A moment hierarchy for spins 1 on a polyhedron of 12 quadrilaterals and 4 hexagons

All 22 sites have spin s = 1. H = Σ J Sᵢ·Sⱼ over 36 bonds:
J = 1 on the path 1–2–…–19, 1–4, 1–14, 2–13, 3–12, 4–7, 5–10, 6–9, 8–15, 8–17, 10–22, 11–21, 12–20, 14–19, 16–19, 18–20, 18–22, 20–21, 21–22
It has 3.1×10¹⁰ states and 24 site symmetries. Enclose its ground-state energy E₀.

Bounds are rounded outwards (lower ones down, upper ones up). Gaps and percentages come from the printed bounds.

Luttinger–Tisza. As a matrix, J + diag(μ) ⪰ 0 for μ = 3 on {1,2,3,5,6,7,9,11,13,15,16,17,19,20,21,22} and 4 on {4,8,10,12,14,18}. Then H + ½Σ μSᵢ² is a sum of squares, and E₀ ≥ −½Σ μ s(s+1) = −½(16×3×2 + 6×4×2) ≥ −72.000. With s² instead, unentangled states have ⟨H⟩ ≥ −36.000.

Or split H into solvable pieces and their symmetry images, and add up the minima. S(A) sums the spins on the sites A:
  S₄·S(1,3,5,7) ≥ −1×(4 + 1) = −5 [6 images]
  S₂·S(1,3,13) ≥ −1×(3 + 1) = −4; likewise S₆·S(5,7,9), S₁₆·S(15,17,19) and S₂₁·S(11,20,22)
So E₀ ≥ −6×5 − 4×4 = −46. Luttinger–Tisza's optimum would make S₄·S(1,3,5,7) ≈ −8.0, below its minimum.

Matrix-product states of spin 2 keeping 10, 30, 100 and 300 multiplets (19 s) certify E₀ ≤ −42.821, −43.616, −43.762 and −43.771. From below, minimize ⟨H⟩ over moments that obey ⟨O†O⟩ ≥ 0 for O in a growing span of operators, and two commutator conditions that any ground state meets. Quadratics are Sᵢ·Sⱼ, Sᵢ×Sⱼ and the symmetric traceless tensors SᵢᵃSⱼᵇ (also with i = j). Gaps are relative to the best trial energy, −43.771:
  the identity and the 22 spins, which is Luttinger–Tisza with the best μ (17 moments, <0.1 s): E₀ ≥ −72.000, gap 64%
  + quadratics on the 36 bonds (152 moments, 0.1 s): E₀ ≥ −45.262, gap 3.4%
  + quadratics on 96 pairs within distance 2 (605 moments, 0.5 s): E₀ ≥ −44.383, gap 1.4%
  + quadratics on all 231 pairs (1252 moments, 8 s): E₀ ≥ −44.086, gap 0.72%
  + ⟨[H, Sᵢ·Sⱼ×Sₖ]⟩ = 0 (1252 moments, 9 s): E₀ ≥ −44.082, gap 0.71%
  + ⟨[O†, [H, O]]⟩ ≥ 0 (1252 moments, 17 s): E₀ ≥ −44.043, gap 0.62%
  + Sᵢ(Sⱼ·Sₖ) and Sᵢ·Sⱼ×Sₖ on connected sites (3728 moments, 59 s): E₀ ≥ −43.835, gap 0.15%
So −1.9925 ≤ E₀/22 ≤ −1.9895. Entanglement gains at least −36 + 43.771 = 7.771, and the enclosure's width, 0.064, is 0.82% of that.

The quadratics gain 27.914 in reaching −44.086. That bound falls to −46.189 (8% of the gain lost) without Sᵢ·Sⱼ, falls to −53.705 (34% of the gain lost) without Sᵢ×Sⱼ and barely changes without the tensors.

Uncertified mean ⟨Sᵢ·Sⱼ⟩ in the last relaxation (trial state in brackets), for 156 of the 231 pairs:
  distance 1: −1.285 (−1.283) on 12 pairs like 1–2, −1.184 (−1.183) on 24 pairs like 1–4
  distance 2: 0.950 (0.949) on 12 pairs like 1–3, 0.836 (0.837) on 12 pairs like 1–5, 0.843 (0.843) on 12 pairs like 1–7, 0.894 (0.894) on 12 pairs like 2–4, 0.823 (0.823) on 12 pairs like 4–8
  distance 3: −0.780 (−0.782) on 24 pairs like 1–6
  distance 4: 0.775 (0.777) on 24 pairs like 1–9
  distance 5: −0.725 (−0.732) on 12 pairs like 1–21
The pieces' gap of 5.1% arises as the trial state's unrounded correlations give S₄·S(1,3,5,7) ≈ −4.73 against −5 and S₂·S(1,3,13) ≈ −3.85 against −4.

With ⟨H⟩ at most the trial energy, quadratics and commutators certify that in any ground state ⟨Sᵢ·Sⱼ⟩, averaged over the 24 pairs like 1–4, is in [−1.197, −1.171], below the unentangled limit −1. Likewise 5.1 ≤ S(S+1) ≤ 8.2, so the total spin is 2. As no loop is frustrated, Lieb–Mattis agrees.